Ground-state conditions on ⟨X⟩ for the transverse-field Ising ferromagnet on a 1/2-depleted body-centred cubic lattice, J = (−0.5, −1), h = 0.6

Spins 1/2 with Pauli matrices X, Y, Z sit on an infinite body-centred cubic lattice with 1/2 of its sites removed. Its 3D cell has four sites (A1, A2, B1, B2), and B2(0,1,0) is B2 shifted by (0,1,0) cells. Each cell's six bonds form two symmetry classes:
class 1, J₁ = −0.5: A1–B1, A1–B2(0,1,0), A2–B1(−1,0,−1), A2–B2 (making chains)
class 2, J₂ = −1: A1–A2, A1–A2(0,0,1) (making chains)
H = Σ J ZᵢZⱼ − h Σ Xᵢ counts each bond once, with h = 0.6. Bound x(B), the mean of ⟨X⟩ over the B sites, from both sides, for every periodic state that has the least energy per site, e.

Bounds and ranges are rounded outwards (lower ends down, upper ends up). Widths and percentages come from the printed numbers.

Let z₁, z₂ be the means of ⟨ZZ⟩ over each class and x(A), x(B) those of ⟨X⟩ over each letter's sites. Then e = −0.5 z₁ − 0.5 z₂ − 0.3 x(A) − 0.3 x(B). A ground state is stationary, ⟨[H, O]⟩ = 0 for any local O. It is also stable, ⟨P†[H, P]⟩ ≥ 0, as no local operator P can lower its energy (Bratteli–Kishimoto–Robinson). Both conditions are linear in the state, so they survive averaging over symmetries.

Call B1 site 0 and its neighbours A1, A2(1,0,1) sites 1 to 2. Then
  [H, Z₀]/2i = 0.6 Y₀
  [H, Y₀]/2i = −0.6 Z₀ + 0.5 X₀Z₁ + 0.5 X₀Z₂
For P = aZ₀ + ibY₀, stability reads a²(0.6 x(B)) + 2ab(0.6) + b²(0.6 x(B) + z₁) ≥ 0 for all real a and b. So x(B) > 0 and, since |⟨ZZ⟩| ≤ 1, the determinant gives 0.6 x(B)² + x(B) ≥ 0.6. That alone proves x(B) ≥ 0.468.
Stationarity of Y₀Z₁, with equivalent strings merged, is
  0.5 x(B) + 0.6 ⟨Y₀Y₁⟩ − 0.6 z₁ + 0.5 ⟨X₀Z₁Z₂⟩ = 0.

Any state bounds e from above. These repeat a unit along the given cell vectors, perhaps with commuting or disjoint gates on top, so that interval arithmetic can evaluate them on the infinite lattice.
optimized unit | repeated by | e ≤
four unentangled spins | (1,0,0) (0,1,0) (0,0,1) | −1.1145
four spins with 6 commuting gates exp(−iθSᶻSᶻ), one a bond, in local axes | (1,0,0) (0,1,0) (0,0,1) | −1.1151
one 16-site cluster | (1,0,−1) (1,−2,1) (0,1,1) | −1.1148
one 16-site cluster joined by four 4-site gates | (2,0,0) (1,−1,1) (0,1,1) | −1.1151

The matrix ⟨P†Q⟩ over any list of operators is positive semidefinite in every state. A ground state averaged over symmetries keeps its energy, so entries can be equated under translations and 4 point operations, and many vanish or coincide by spin symmetries and time reversal. Optimizing over the remaining entries, or moments, is a semidefinite program, whose dual certificate is verified in interval arithmetic. Lists are centred on A1 and B1, with 1 included, and reach is the sum of an operator's sites' distances from the centre, in bonds. This positivity uses X, Y, Z to reach 2 (39+27); H's own bond strings to reach 3 (12+8); other Pauli strings on bonds to reach 1 (32+16); products of spins two steps apart to reach 2 (126+63). Stability uses X, Y, Z to reach 2 (39+27); bond strings to reach 1 (36+18). The equations come from those short products O of two listed operators whose commutator needs no new moment. Each row minimizes and maximizes x(B), and also e where no trial energy is assumed.
row | constraints | moments | equations | x(B) | width, of the possible 2 | e | seconds for x(B)
1 | positivity, and e at most the unentangled state's | 1117 | 0 | 0.472 to 0.581 | 5.5% | ≥ −1.1157 | 2
2 | positivity, and e at most the best trial state's | 1117 | 0 | 0.489 to 0.565 | 3.8% | ≥ −1.1157 | 3
3 | positivity and stationarity, with no trial state | 1117 | 34 | −0.998 to 0.998 | 99.8% | −1.1156 to 1.1156 | 2
4 | row 3, and stability for P on one site | 1117 | 34 | 0.522 to 0.997 | 24% | −1.1156 to −0.6229 | 3
5 | row 3, and stability for sums of one-site operators | 1232 | 76 | 0.523 to 0.996 | 24% | −1.1156 to −0.6754 | 4
6 | row 5, with bond strings in those sums | 1456 | 166 | 0.525 to 0.992 | 23% | −1.1156 to −0.7857 | 7
7 | row 6 without stationarity | 1456 | 0 | 0.525 to 0.995 | 24% | −1.1157 to −0.7669 | 4
8 | row 6, and e at most the best trial state's | 1456 | 166 | 0.525 to 0.532 | 0.35% | ≥ −1.1156 | 6
9 | row 8 with longer lists | 3497 | 187 | 0.525 to 0.530 | 0.25% | ≥ −1.1154 | 69

Row 9 takes X, Y, Z to reach 3 (87+69); three-spin products to reach 2 (162+27) for positivity. The trial energy alone (row 2) leaves a window of 0.076, stability and stationarity alone (row 6) leave 0.467, and together (row 8) they leave 0.007. With no wavefunction at all, the conditions prove e ≤ −0.7857, which is weaker than even the unentangled state.

The rows' certificates aren't printed. Row 9 gives the best lower bound on e, and a trial state the best upper one. So −1.1154 ≤ e ≤ −1.1151. Quantum Monte Carlo on 864 sites at temperature 1/10 gives an uncertified −1.1149 ± 0.0003, which is 0.0002 above the upper bound, but within its error of it.
The result is 0.525 ≤ x(B) ≤ 0.530, from row 9. The unentangled state has 0.523, which is ruled out, and the best trial state has 0.526. Row 8 also bounds other symmetry-averaged means:
mean | proved range
z₁ | 0.827 to 0.833
z₂ | 0.949 to 0.955
x(A) | 0.214 to 0.223
ZZ on A1–B2 (2 steps apart) | 0.824 to 0.831
ZZ on A1–B2(0,0,1) (2 steps apart) | 0.824 to 0.831
ZZ on A1–A1(1,0,0) (3 steps apart) | 0.945 to 0.955

At other fields, row 6 needs no trial state to give:
h | x(B) | e | width of e's range, relative to its lower end
0.2 | 0.196 to 1.000 | −1.0133 to −0.4144 | 59%
0.4 | 0.375 to 0.997 | −1.0524 to −0.6019 | 43%
0.8 | 0.646 to 0.983 | −1.2011 to −0.9703 | 19%
1 | 0.741 to 0.974 | −1.3074 to −1.1550 | 12%
1.4 | 0.874 to 0.971 | −1.5788 to −1.5261 | 3.3%